Ground-state bootstrap of a soft mode with two components

On the whole of ℝ², with ħ = 1, H = ½(p_x² + p_y²) + V and
  V = −(x² + y²) − (x² + y²)² + 0.5x²y² + 0.5(x² + y²)³ − 3xy.
Bound the ground energy E₀ on both sides.

Bounds, including derived ones, are rounded outwards (lower ones down, upper ones up). Widths, growth factors and percentages come from the printed numbers, and keep two significant digits.

Expanded, V = 0.5x⁶ + 1.5x⁴y² + 1.5x²y⁴ + 0.5y⁶ − x⁴ − 1.5x²y² − y⁴ − x² − 3xy − y². The ground state is invariant under (x, y) → (−x, −y) and (x, y) → (y, x). The partial derivatives of V are
  V_x = 3x⁵ + 6x³y² + 3xy⁴ − 4x³ − 3xy² − 2x − 3y
  V_y = 3x⁴y + 6x²y³ + 3y⁵ − 3x²y − 4y³ − 3x − 2y
Stationarity, ⟨[H, O]⟩ = 0, gives
  O = xp_x: ⟨p_x²⟩ = 3⟨x⁶⟩ + 6⟨x⁴y²⟩ + 3⟨x²y⁴⟩ − 4⟨x⁴⟩ − 3⟨x²y²⟩ − 2⟨x²⟩ − 3⟨xy⟩
So E₀ = ⟨ε⟩, with ε = 2x⁶ + 6x⁴y² + 6x²y⁴ + 2y⁶ − 3x⁴ − 4.5x²y² − 3y⁴ − 2x² − 6xy − 2y².

Every state has ⟨O†O⟩ ≥ 0, and the ground state also has ⟨O†[H, O]⟩ ≥ 0, as O cannot lower its energy. For O = ∂_x + W, with a polynomial W, these are ⟨P⟩ ≥ 0 and ⟨N⟩ ≥ 0, where
  P = xV_x + W² − W_x, N = ½V_xx − 2WV_x + 0.5|∇W|², and likewise in the other variables.

From below:
  O = ∂_x − 0.7x − 0.5y + 0.8x³ + 0.5x²y + xy² − 0.3y³: P₁ = 3.64x⁶ + 0.8x⁵y + 7.85x⁴y² + 0.52x³y³ + 3.7x²y⁴ − 0.6xy⁵ + 0.09y⁶ − 5.12x⁴ − 1.5x³y − 4.9x²y² − 0.58xy³ + 0.3y⁴ − 3.91x² − 3.3xy − 0.75y² + 0.7
  O = ∂_y − 0.5x − 0.7y − 0.3x³ + x²y + 0.5xy² + 0.8y³: P₂ = 0.09x⁶ − 0.6x⁵y + 3.7x⁴y² + 0.52x³y³ + 7.85x²y⁴ + 0.8xy⁵ + 3.64y⁶ + 0.3x⁴ − 0.58x³y − 4.9x²y² − 1.5xy³ − 5.12y⁴ − 0.75x² − 3.3xy − 3.91y² + 0.7
  ε − 0.5P₁ − 0.5P₂ = 0.135x⁶ − 0.1x⁵y + 0.225x⁴y² − 0.52x³y³ + 0.225x²y⁴ − 0.1xy⁵ + 0.135y⁶ − 0.59x⁴ + 1.04x³y + 0.4x²y² + 1.04xy³ − 0.59y⁴ + 0.33x² − 2.7xy + 0.33y² − 0.7
This equals −1.61 + Σ vᵀGv, where the positive pivots of G's Gaussian elimination show that it is a sum of squares:
  v = (y², xy, x², 1), G = [0.1058, 0.123, 0.1054, −0.2997; 0.123, 0.3852, 0.1231, −0.452; 0.1054, 0.1231, 0.106, −0.2997; −0.2997, −0.452, −0.2997, 0.91], pivots ≈ 0.11, 0.24, 0.0010, 0.016
  v = (xy² − y³, x²y − y³, x³ − y³, y, x), G = [0.1526, −0.1388, 0.0362, 0.0695, −0.049; −0.1388, 0.1526, −0.05, −0.049, 0.0695; 0.0362, −0.05, 0.135, 0.3274, −0.348; 0.0695, −0.049, 0.3274, 0.9294, −0.898; −0.049, 0.0695, −0.348, −0.898, 0.9294], pivots ≈ 0.15, 0.026, 0.12, 0.0017, 9.9×10⁻⁴
Hence E₀ ≥ −1.61.

From above:
  O = ∂_x + 2.5x − 0.2y + 0.3x²y − 0.3y³: N₃ = −1.8x⁷y − 1.8x⁵y³ + 1.8x³y⁵ + 1.8xy⁷ − 15x⁶ + 3.6x⁵y − 30x⁴y² + 1.8x³y³ − 15x²y⁴ − 0.6xy⁵ + 27.545x⁴ − 0.4x³y + 25.71x²y² − 2.4xy³ + 0.105y⁴ + 3.94x² + 15.7xy − 2.52y² + 2.145
  O = ∂_y − 0.2x + 2.5y − 0.3x³ + 0.3xy²: N₄ = 1.8x⁷y + 1.8x⁵y³ − 1.8x³y⁵ − 1.8xy⁷ − 0.6x⁵y − 15x⁴y² + 1.8x³y³ − 30x²y⁴ + 3.6xy⁵ − 15y⁶ + 0.105x⁴ − 2.4x³y + 25.71x²y² − 0.4xy³ + 27.545y⁴ − 2.52x² + 15.7xy + 3.94y² + 2.145
  −ε − 0.18N₃ − 0.18N₄ = 0.7x⁶ − 0.54x⁵y + 2.1x⁴y² − 0.648x³y³ + 2.1x²y⁴ − 0.54xy⁵ + 0.7y⁶ − 1.977x⁴ + 0.504x³y − 4.7556x²y² + 0.504xy³ − 1.977y⁴ + 1.7444x² + 0.348xy + 1.7444y² − 0.7722
This equals −0.9 + Σ vᵀGv:
  v = (x², 1), G = [0.123, −0.0878; −0.0878, 0.1278], pivots ≈ 0.12, 0.065
  v = (y³, xy², x²y, x³, y, x), G = [0.7, −0.27, 0.504, 0.063, −0.9885, −0.039; −0.27, 1.092, −0.387, 0.571, 0.291, −1.27; 0.504, −0.387, 0.958, −0.27, −1.1078, 0.308; 0.063, 0.571, −0.27, 0.7, −0.056, −1.05; −0.9885, 0.291, −1.1078, −0.056, 1.7444, 0.174; −0.039, −1.27, 0.308, −1.05, 0.174, 1.92], pivots ≈ 0.70, 0.99, 0.56, 0.26, 0.019, 0.0076
Hence E₀ ≤ 0.9.

Give weight 1 to x and y and weight 3 to each momentum. Both conditions, for all O up to a total weight, and stationarity, for products of two such O, form a semidefinite program in the moments. Its least and greatest ⟨H⟩ bound E₀, and its duals are checked exactly. The width between the bounds is relative to the zero-point energy, E₀ − min V ≈ 3.46.

constraints | free moments | lower | upper | width | seconds
⟨V⟩ with position moments only | 9 | −4.5001 | none | — | 0.01
weight 3, without ⟨O†[H, O]⟩ ≥ 0 | 9 | −1.53 | none | — | 0.02
weight 3 (12 operators) | 12 | −1.53 | 0.62 | 0.62 | 0.04
weight 4 (21 operators) | 21 | −1.17 | −0.40 | 0.22 | 0.08
weight 5 (33 operators) | 31 | −1.078 | −0.76 | 0.092 | 0.1
weight 6 (51 operators) | 42 | −1.04116 | −0.88 | 0.047 | 0.2
weight 7 (75 operators) | 57 | −1.0405359 | −1.04027 | 7.7×10⁻⁵ | 0.7
weight 8 (105 operators) | 75 | −1.04053308 | −1.0405255 | 2.2×10⁻⁶ | 2
weight 9 (145 operators) | 93 | −1.04053303 | −1.04053302 | 2.9×10⁻⁹ | 6

Trial states give E₀ ≤ −0.77 (Hartree product) and E₀ ≤ −1.04053302 (60 oscillator states a variable). The bootstrap's upper bound passes the first at weight 6.

With constraints left out at weight 7, each bound's distance from the opposite end of the best interval, [−1.04053303, −1.04053302], grows by the factor in brackets:

restriction | lower | upper
momenta appear in no product | −1.101 (×21000) | −0.09 (×3600)
no O above weight 3 mixes variables | −1.122 (×28000) | −0.47 (×2200)
⟨O†O⟩ only without momenta | −1.0416 (×370) | −0.988 (×200)
⟨O†[H, O]⟩ ≥ 0 only to weight 6, stationarity kept | −1.040552 (×6.6) | −0.984 (×210)
⟨O†O⟩ only to weight 6 | −1.04068 (×51) | −0.996 (×170)

The same constraints bound other means. The further columns are uncertified.

mean of | certified at weight 7 | a loose optimum at weight 3, without ⟨O†[H, O]⟩ ≥ 0 | Hartree product state
x² | [0.72718, 0.72732] | 0.8746 | 0.71
xy | [0.48832, 0.48848] | 0.67 | 0.52
x⁴ | [0.94467, 0.94488] | 1.104 | 0.86
p_x² | [1.31926, 1.31997] | 1.46 | 1.52

The loose optimum has ⟨x⁴⟩/⟨x²⟩² = 1.44, while the true ratio is in [1.785, 1.787]. A Gaussian with variances 0.15 and 0.15, centred at (−0.75, −0.75), gives E₀ ≤ −0.574, above the best upper bound by 13% of the zero-point energy. The harmonic approximation min V + ½Σω, with min V ≈ −4.5 and ω ≈ 2, 5.83, gives −0.585, which is provably too high.